Elementary eigenfunctions of Na¹⁰⁺ beside an antiproton at E = −2

An electron in ℝ³ has H = −½Δ − 11/r_A + 1/r_B in atomic units, with A and B fixed R apart. In ξ = (r_A+r_B)/R and η = (r_B−r_A)/R, some eigenfunctions are an exponential times a polynomial. At which distances does that happen for axial angular momentum 1 and energy −2? Which levels are these, and what bounds follow at other R?

Bounds are rounded outwards (lower ones down, upper ones up). Slacks come from the printed bounds.

Put p = R and ψ = (x+iy)f(ξ)g(η), with AB along z. Then 2r_Ar_B(H + 2) acts on fg as X + Y, where
X = −(ξ²−1)∂² − 4ξ∂ + p²(ξ²−1) − 10pξ and Y = −(1−η²)∂² + 4η∂ + p²(1−η²) − 12pη,
the last coefficients being R times the charges' sum 10 and difference 12. A solution needs Xf = αf and Yg = −αg. With s = ξ − 1, X acts as follows on the powers of s that multiply e^(−ps):
1 → −6p − 6ps,
s → −4 + (−2p − 4)s − 4ps²,
s² → −12s + (2p − 10)s² − 2ps³,
s³ → −24s² + (6p − 18)s³.
So it keeps polynomials of degree 3. In w = −η − 1, −Y has the same form, and keeps those of degree 4:
1 → −8p − 8pw,
w → −4 + (−4p − 4)w − 6pw²,
w² → −12w − 10w² − 4pw³,
w³ → −24w² + (4p − 18)w³ − 2pw⁴,
w⁴ → −40w³ + (8p − 28)w⁴.

The leading minors of α minus the first tridiagonal matrix are
α + 6p,
α² + 8pα + 4α + 12p²,
α³ + 6pα² + 14α² − 4p²α + 24pα + 40α − 24p³ − 168p²,
α⁴ + 32α³ − 40p²α² + 292α² − 768p²α + 720α + 144p⁴ − 3024p².
The leading minors of α minus the second tridiagonal matrix are
α + 8p,
α² + 12pα + 4α + 32p²,
α³ + 12pα² + 14α² + 32p²α + 48pα + 40α − 256p²,
α⁴ + 8pα³ + 32α³ − 16p²α² + 112pα² + 292α² − 128p³α − 1024p²α + 320pα + 720α − 2048p³ − 4608p²,
α⁵ + 60α⁴ − 80p²α³ + 1188α³ − 3328p²α² + 8896α² + 1024p⁴α − 39680p²α + 20160α + 16384p⁴ − 129024p².
Eliminating α, the two determinants share a root, for p ≠ 0, exactly when 22325625p¹² − 186374925p¹⁰ − 731820474p⁸ − 1111883542p⁶ + 9081799353p⁴ + 7225561827p² − 2771173944 = 0. That has 3 positive roots. The zeros of f on ξ > 1 and of g on |η| < 1 then say which level it is, by Sturm's theorem, and it is named after its united-atom limit.

p ≈ 0.5343, R₀ in [0.53425, 0.53426], α ≈ −4.34: f ≈ (ξ+0.37)(ξ−4.12)(ξ−9.03)e^(−pξ) has 2 nodes and g ≈ (η+12.36)(η+6.87)(η+3.33)(η−0.42)e^(pη) has one node, so this is 5dπ.
p ≈ 1.664, R₀ in [1.6638, 1.6639], α ≈ −12.93: f ≈ (ξ+0.76)(ξ+0.17)(ξ−2.46)e^(−pξ) has one node and g ≈ (η+3.64)(η+1.93)(η−0.25)(η−0.79)e^(pη) has 2 nodes, so this is 5fπ.
p ≈ 3.366, R₀ in [3.366, 3.3661], α ≈ −28.52: f ≈ (ξ+0.88)(ξ+0.60)(ξ+0.08)e^(−pξ) has no node and g ≈ (η+1.63)(η−0.17)(η−0.64)(η−0.90)e^(pη) has 3 nodes, so this is 5gπ.

By the virial theorem the product RE falls along a level as R grows. So (−2)R₀/R is a lower bound at every R < R₀, and an upper bound at every R > R₀. Here it is beside enclosures from long Laguerre and Legendre series with proved tails, the slack being its distance from their nearer end:
level | R | bound | enclosure | slack/(−E)
5dπ | 0.5 | E ≥ −2.138 | [−1.999, −1.998] | 7.0%
5dπ | 0.55 | E ≤ −1.942 | [−2.001, −2.000] | 2.9%
5fπ | 1.5 | E ≥ −2.219 | [−1.990, −1.989] | 12%
5fπ | 1.8 | E ≤ −1.848 | [−2.011, −2.010] | 8.1%
5gπ | 3.2 | E ≥ −2.104 | [−1.987, −1.986] | 5.9%
5gπ | 3.5 | E ≤ −1.923 | [−2.012, −2.011] | 4.4%